Certifying the spin gap of a C₈H₈ dication with one square in the Pariser–Parr–Pople model

The neutral parent is C₈H₈, with the SMILES C=CC(=C)C1=CC=C1. Its eight carbons, numbered in that order, have one π orbital each, and the eight bonds are 1–2–3–4, 5–6–7–8, 3–5 and 5–8. The Hamiltonian is H = −Σ tᵢⱼhᵢⱼ + U Σ nᵢ↑nᵢ↓ + Σ Vᵢⱼ(nᵢ − 1)(nⱼ − 1), where hᵢⱼ = Σσ (c†ᵢσ cⱼσ + h.c.) hops along a bond. The hopping tᵢⱼ is 2.6 eV on 1–2 and 3–4, 2.2 eV on 2–3 and 3–5, and 2.4 eV on the other bonds, with U = 8 eV. The geometry is idealized as flat, with bonds of 1.4 Å, regular rings, radial bonds from the rings and 120° angles in the chains; 1–2–3–5 and 2–3–5–6 are trans. The last sum has each pair of atoms once. At r Å apart, Vᵢⱼ is the screened form U/(2√(1 + 0.6117r²)) rounded to 0.01 eV, which at the shortest distances gives 2.70 eV at 1.40 Å, 2.17 eV at 1.98 Å and 1.87 eV at 2.42 Å.

For six π electrons in this finite lattice model, E(S) is the lowest energy with total spin S. Which spin lies lowest, and by how much?

Bounds are rounded outwards (lower ones down, upper ones up). Gaps and percentages come from the rounded numbers.

The Hückel levels are ±5.32774, ±3.78725, ±1.87399 and 0 (twice) eV, so six free electrons close a shell below a gap of 1.87399 eV.

S | multiplets | free electrons | E(S) ≤ (numerical eigenvector)
0 | 1,176 | −21.98 | −15.126
1 | 1,512 | −20.10 | −14.563
2 | 420 | −16.32 | −12.073
3 | 28 | −9.11 | −7.521

The trial states suggest Δ = E(1) − E(0) ≈ 0.563 eV, but a positive lower bound on Δ needs a lower bound on E(1) above −15.126 eV. We minimize ⟨H⟩ over moments for which ⟨A†B⟩ is a positive semidefinite matrix, and verify the dual solution in interval arithmetic. The sector enters as ⟨A†Z⟩ = 0 for Z = Σnᵢ − 6 and the total Sᶻ − S and S⁺, which annihilate a multiplet's top state. Rung 0 draws A and B from 1, cᵢσ, nᵢ, nᵢ↑nᵢ↓, cᵢ↑cᵢ↓ and the spins Sᵢ, and each later rung adds a family, all together with adjoints, spin-rotated images and i ↔ j.

rung | added | moments | seconds | E(0) ≥ | E(1) ≥ | Δ ≥ | Δ ≤
0 | – | 212 and 388 | 0.4 | −20.501 | −19.322 | −4.196 | 5.938
1 | nᵢ↓cᵢ↑ on the 8 atoms | 296 and 556 | 0.5 | −17.463 | −16.446 | −1.320 | 2.900
2 | c†ᵢσ cⱼσ′ and cᵢσ cⱼσ′ on the 8 bonds | 620 and 1422 | 4.1 | −16.388 | −15.499 | −0.373 | 1.825
3 | Sᶻᵢcⱼ↑ + S⁻ᵢcⱼ↓ on the 8 bonds | 884 and 1950 | 7.2 | −15.838 | −15.086 | 0.040 | 1.275
4 | nᵢcⱼ↑ on the 8 bonds | 1296 and 2798 | 21 | −15.624 | −14.970 | 0.156 | 1.061
5 | c†ⱼ↓cᵢ↑cᵢ↓ on the 8 bonds | 1850 and 3910 | 42 | −15.539 | −14.887 | 0.239 | 0.976

Rung 3 is the first to prove Δ > 0, and the last bracket is 131% as wide as the expected gap. For the other spins, rung 1 without the condition on S⁺ gives E(S) ≥ −13.650 eV for all S ≥ 2. So the ground state is a singlet, and these bounds put every other spin at least 0.239 eV higher. Here the sectors are small enough for verified Cholesky factorizations of H − E. With the numerical eigenvectors they give −15.1263 ≤ E(0) ≤ −15.1262 eV and −14.5633 ≤ E(1) ≤ −14.5632 eV, so 0.5629 ≤ Δ ≤ 0.5631 eV. The differences of each rung's two lower bounds, 1.017, 0.889, 0.752, 0.654 and 0.652 eV from rung 1 on, are only estimates. At rung 3, a rotation-invariant mixture with only ⟨S²⟩ ≥ 2 has 884 moments and gives E(1) ≥ −15.832 eV, a loss of 0.746 eV. Keeping Sᶻ = 1 but dropping the condition on S⁺ gives −15.087 eV, a loss of 0.001 eV.

Some uncertified moments at rung 5, beside the trial states', are:

moment | S = 0, optimum | S = 0, trial | S = 1, optimum | S = 1, trial
⟨Sᶻ₁⟩ | 0.000 | 0.000 | 0.218 | 0.214
⟨Sᶻ₂⟩ | 0.000 | 0.000 | 0.099 | 0.075
⟨Sᶻ₃⟩ | 0.000 | 0.000 | 0.021 | 0.005
⟨Sᶻ₄⟩ | 0.000 | 0.000 | 0.212 | 0.267
⟨Sᶻ₅⟩ | 0.000 | 0.000 | 0.099 | 0.242
⟨Sᶻ₆⟩ | 0.000 | 0.000 | 0.119 | −0.023
⟨Sᶻ₇⟩ | 0.000 | 0.000 | 0.112 | 0.241
⟨Sᶻ₈⟩ | 0.000 | 0.000 | 0.120 | −0.021
⟨h₁₂⟩ | 1.480 | 1.634 | 1.191 | 1.240
⟨h₂₃⟩ | 0.879 | 0.754 | 0.975 | 1.030
⟨h₃₄⟩ | 1.270 | 1.277 | 1.206 | 1.192
⟨h₃₅⟩ | 0.903 | 0.997 | 0.808 | 0.712
⟨h₅₆⟩ | 0.869 | 0.817 | 0.886 | 0.929
⟨h₅₈⟩ | 0.862 | 0.823 | 0.878 | 0.824
⟨h₆₇⟩ | 1.011 | 1.062 | 0.947 | 0.929
⟨h₇₈⟩ | 1.006 | 1.042 | 0.954 | 1.037
electrons per orbital at −3.78725 | 1.923 | 1.919 | 1.869 | 1.920
electrons per orbital at −1.87399 | 1.519 | 1.730 | 1.003 | 0.991
electrons per orbital at 0.00000 | 0.247 | 0.126 | 0.554 | 0.518
electrons per orbital at 1.87399 | 0.082 | 0.093 | 0.040 | 0.050